The low levels of He₂H₃⁶⁺ as a piece of the body-centred cubic lattice

Nuclei 1–5, of charges 2, 1, 1, 1, 2, are fixed at (0,0,0), (0,0,2), (0,2,2), (1,1,1) and (2,2,2), in units of 1.2/√3. An electron in ℝ³, at distances r₁, …, r₅ from them, has H = −½Δ − 2/r₁ − 1/r₂ − 1/r₃ − 1/r₄ − 2/r₅ in atomic units. Which levels lie below −2.88, and in what order?

Bounds are rounded outwards (lower ones down, upper ones up). Gaps come from the printed bounds.

The point group C₂ makes the sites within {1,5} and {2,3} equivalent. Its 2 symmetry sectors are named here by a function that belongs to each, about the centroid, (s) being the invariant one. The second level of (s) is called 2(s). One s orbital on each of the 5 sites spans 3×(s) and 2×(y), and the 15 p orbitals span 7×(s) and 8×(y).

The table gives the distances Rᵢⱼ and, from their unrounded values, the potential of the other charges Zⱼ and ⟨H⟩ (rounded up) in each nucleus's own 1s orbital.
site | to 1 | to 2 | to 3 | to 4 | to 5 | Σ Zⱼ/Rᵢⱼ | 1s energy
1 | 0 | 1.39 | 1.96 | 1.2 | 2.4 | 2.90 | −4.86
2 | 1.39 | 0 | 1.39 | 1.2 | 1.96 | 4.02 | −3.96
4 | 1.2 | 1.2 | 1.2 | 0 | 1.2 | 5.00 | −4.50

By Birman–Schwinger, the levels below −(2.4)²/2 are as many as the eigenvalues above 2.4 of Σ ZᵢPᵢₙ/n, where Zᵢ is site i's charge and Pᵢₙ projects on its shell n of Sturmians (hydrogen orbitals with exponent 2.4) in the inner product of −½Δ + 2.88. Past shell N, replacing 1/n by 0 can only lower that count, and by 1/(N+1) only raise it. The larger count is finite once 7/(N+1) < 2.4, from N = 2 on. Interval arithmetic gives these numbers of levels in each sector, and of states in all:
N | (s) | (y) | states | time
2 | 1–11 | 0–9 | 1–20 | 8 ms
3 | 2–3 | 1–3 | 3–6 | 10 ms
4 | 2–3 | 2 | 4–5 | 10 ms
6 | 3 | 2 | 5 | 60 ms
So exactly 5 states, not counting spin, lie below −2.88.

Moving the exponent from 2.4 until a count changes encloses each level E.
level | N=4 (80 ms) | N=6 (0.2 s) | N=10 (2.3 s) | functions | last gap/(−E)
1(s) | [−5.66, −5.30] | [−5.56, −5.46] | [−5.529, −5.502] | 965 | 0.5%
2(s) | [−4.16, −3.45] | [−3.94, −3.73] | [−3.869, −3.820] | 965 | 1%
3(s) | [−3.50, −2.65] | [−3.40, −3.22] | [−3.354, −3.322] | 965 | 1%
1(y) | [−5.16, −4.20] | [−4.93, −4.66] | [−4.847, −4.782] | 960 | 1%
2(y) | [−3.49, −3.21] | [−3.430, −3.382] | [−3.4184, −3.4102] | 960 | 0.2%
Of 6 pairs of levels in different sectors, these columns order 4, 5 and 6. N = 10 proves 1(s) < 1(y) < 2(s) < 2(y) < 3(s).

The first excitation, to 1(y), costs between 0.655 and 0.747.

With all lengths times 2, N = 10 gives 1(s) in [−3.59, −3.38], 1(y) in [−3.57, −3.33], 2(s) in [−2.926, −2.857], 2(y) in [−2.383, −2.349] and 3(s) in [−2.429, −2.409]. So on the way 2(y) crosses 3(s).